Which solvable potential comes closest to the arctan-regularized Coulomb potential in five dimensions?

In the continuum in five dimensions, H = −½∇² + V(r) in atomic units, with V(r) = −arctan(0.25r)/r. With n radial nodes, bound the levels (n = 0, ℓ = 1), (n = 0, ℓ = 2), (n = 1, ℓ = 1) and (n = 2, ℓ = 0) by pointwise comparison with solvable potentials. Errors, in brackets, are relative to the binding energy.

Bounds are rounded outwards (lower ones down, upper ones up). Errors and the gap come from the printed numbers.

Let U be V plus the centrifugal term. If U − W ≥ c everywhere, min–max puts each level above c plus W's level, and U − W ≤ c puts it below. Each c is proved in interval arithmetic, for rounded parameters. Only some of the forms tried are listed. On each side the last is the best, leaving aside any that barely improves on a simpler one. Errors are measured from the middle of the node count's interval.

For n = 0, ℓ = 1, U = −arctan(0.25r)/r + 3/r², and a validated node count gives −0.070034 < E < −0.070033.
- The Coulomb form, W = ½[s(s − 1)/r² − b/r], has the level ½[−b²/(2n + 2s)²]. With s = 3 and b = 1.73: W = 3/r² − 0.865/r and U − W ≥ −0.03257, tightest at r ≈ 10. Adding ½[−(1.73/6)²] ≈ −0.04157 gives E ≥ −0.0742 (5.9%).
- The Pöschl–Teller form, W = ½[α²s(s − 1)/sinh²(αr) − α²b(b + 1) sech²(αr)], has the level ½[−α²(b − s − 2n)²] if b > s + 2n. With α = 0.088, s = 2.6 and b = 4.72: W = 0.01610752/sinh²(0.088r) − 0.1045378048 sech²(0.088r) and U − W ≥ −0.05339, tightest at r ≈ 6.7 and 15. Adding ½[−(0.088·2.12)²] ≈ −0.017402 gives E ≥ −0.07080 (1.1%).
- From below, the search found no gain from moving s away from 3 in the Coulomb form.
- Pöschl–Teller, with α = 0.057, s = 3 and b = 9.32: W = 0.009747/sinh²(0.057r) − 0.1562483088 sech²(0.057r) and U − W ≤ 0.00004, tightest at r ≈ 12 and ∞. Adding ½[−(0.057·6.32)²] ≈ −0.06489 gives E ≤ −0.0648 (7.5%).
- Kratzer, with s = 4.11 and b = 3.06: W = 6.39105/r² − 1.53/r and U − W ≤ 0.000083, tightest at r ≈ 9.4 and ∞. Adding ½[−(3.06/8.22)²] ≈ −0.069290 gives E ≤ −0.06920 (1.2%).
- The trigonometric Rosen–Morse form, W = ½[s(s − 1)α²/sin²(αr) − bα cot(αr)], has the level ½[−b²/(2n + 2s)² + α²(n + s)²] inside a wall at π/α. With α = 0.031, s = 3.82 and b = 2.56: W = 0.0051761382/sin²(0.031r) − 0.03968 cot(0.031r) and U − W ≤ −0.020661, tightest at r ≈ 15. Adding ½[0.11842² − (2.56/7.64)²] ≈ −0.049127 gives E ≤ −0.06978 (0.36%).
The gap is 1.5%. This is how far the two best curves lie from U:
r | 5.3 | 8.1 | 12 | 16 | 22
probability inside r | 2% | 15% | 52% | 83% | 98%
Pöschl–Teller, below | 0.00162 | 0.00031 | 0.00031 | 0.00016 | 0.00332
trigonometric Rosen–Morse, above | 0.00108 | 0.00006 | 0.00007 | 0.00001 | 0.00052

For n = 0, ℓ = 2, U = −arctan(0.25r)/r + 6/r², and a validated node count gives −0.0499794 < E < −0.0499793.
- Coulomb, with s = 4 and b = 2.12: W = 6/r² − 1.06/r and U − W ≥ −0.01668, tightest at r ≈ 15. Adding ½[−(2.12/8)²] ≈ −0.03511 gives E ≥ −0.0518 (3.6%).
- Pöschl–Teller, with α = 0.062, s = 3.2 and b = 5.79: W = 0.01353088/sinh²(0.062r) − 0.0755617002 sech²(0.062r) and U − W ≥ −0.037522, tightest at r ≈ 11 and 20. Adding ½[−(0.062·2.59)²] ≈ −0.012893 gives E ≥ −0.05042 (0.88%).
- Pöschl–Teller, with α = 0.043, s = 4 and b = 11.1: W = 0.011094/sinh²(0.043r) − 0.124169595 sech²(0.043r) and U − W ≤ 0.00049, tightest at r ≈ 16. Adding ½[−(0.043·7.1)²] ≈ −0.04660 gives E ≤ −0.0461 (7.8%).
- Kratzer, with s = 4.94 and b = 3.12: W = 9.7318/r² − 1.56/r and U − W ≤ 0.00007, tightest at r ≈ 15. Adding ½[−(3.12/9.88)²] ≈ −0.049861 gives E ≤ −0.04979 (0.38%).
- Trigonometric Rosen–Morse, with α = 0.015, s = 4.78 and b = 2.88: W = 0.002032695/sin²(0.015r) − 0.0216 cot(0.015r) and U − W ≤ −0.0071185, tightest at r ≈ 20. Adding ½[0.0717² − (2.88/9.56)²] ≈ −0.0428069 gives E ≤ −0.049925 (0.11%).

For n = 1, ℓ = 1, U = −arctan(0.25r)/r + 3/r², and a validated node count gives −0.045785 < E < −0.045784.
- Coulomb, with s = 3 and b = 2.13: W = 3/r² − 1.065/r and U − W ≥ −0.01635, tightest at r ≈ 15. Adding ½[−(2.13/8)²] ≈ −0.03544 gives E ≥ −0.0518 (13%).
- Pöschl–Teller, with α = 0.065, s = 2.37 and b = 6.38: W = 0.00685907625/sinh²(0.065r) − 0.099465795 sech²(0.065r) and U − W ≥ −0.03858, tightest at r ≈ 6.9 and 24. Adding ½[−(0.065·2.01)²] ≈ −0.00853 gives E ≥ −0.0472 (3.1%).
- Pöschl–Teller, with α = 0.035, s = 3 and b = 12.7: W = 0.003675/sinh²(0.035r) − 0.106568875 sech²(0.035r) and U − W ≤ 0.00011, tightest at r ≈ 20 and ∞. Adding ½[−(0.035·7.7)²] ≈ −0.03632 gives E ≤ −0.0362 (21%).
- Kratzer, with s = 4.17 and b = 3.1: W = 6.60945/r² − 1.55/r and U − W ≤ 0.000015, tightest at r ≈ 12 and ∞. Adding ½[−(3.1/10.34)²] ≈ −0.044942 gives E ≤ −0.04492 (1.9%).
- Trigonometric Rosen–Morse, with α = 0.019, s = 3.88 and b = 2.71: W = 0.0020169792/sin²(0.019r) − 0.025745 cot(0.019r) and U − W ≤ −0.011267, tightest at r ≈ 6.8 and 25. Adding ½[0.09272² − (2.71/9.76)²] ≈ −0.034250 gives E ≤ −0.04551 (0.60%).

For n = 2, ℓ = 0, U = −arctan(0.25r)/r + 1/r², and a validated node count gives −0.04095 < E < −0.04094.
- Coulomb, with s = 2 and b = 2.12: W = 1/r² − 1.06/r and U − W ≥ −0.01668, tightest at r ≈ 15. Adding ½[−(2.12/8)²] ≈ −0.03511 gives E ≥ −0.0518 (27%).
- Pöschl–Teller, with α = 0.068, s = 1.58 and b = 7.11: W = 0.0021187168/sinh²(0.068r) − 0.1333147752 sech²(0.068r) and U − W ≥ −0.0387, tightest at r ≈ 4.4 and 27. Adding ½[−(0.068·1.53)²] ≈ −0.00541 gives E ≥ −0.0442 (7.9%).
- Pöschl–Teller, with α = 0.029, s = 2 and b = 14.3: W = 0.000841/sinh²(0.029r) − 0.092001195 sech²(0.029r) and U − W ≤ 0.00041, tightest at r ≈ 25 and ∞. Adding ½[−(0.029·8.3)²] ≈ −0.02897 gives E ≤ −0.0285 (30%).
- Kratzer, with s = 3.56 and b = 3.09: W = 4.5568/r² − 1.545/r and U − W ≤ 0, tightest at r ≈ 11 and ∞. Adding ½[−(3.09/11.12)²] ≈ −0.03861 gives E ≤ −0.0386 (5.7%).
- Trigonometric Rosen–Morse, with α = 0.022, s = 3.05 and b = 2.5: W = 0.001513105/sin²(0.022r) − 0.0275 cot(0.022r) and U − W ≤ −0.01542, tightest at r ≈ 30. Adding ½[0.1111² − (2.5/10.1)²] ≈ −0.02446 gives E ≤ −0.0398 (2.8%).

By these comparisons, the step from (n = 0, ℓ = 2) up to (n = 1, ℓ = 1) is between 0.0027 and 0.0050, which proves their order.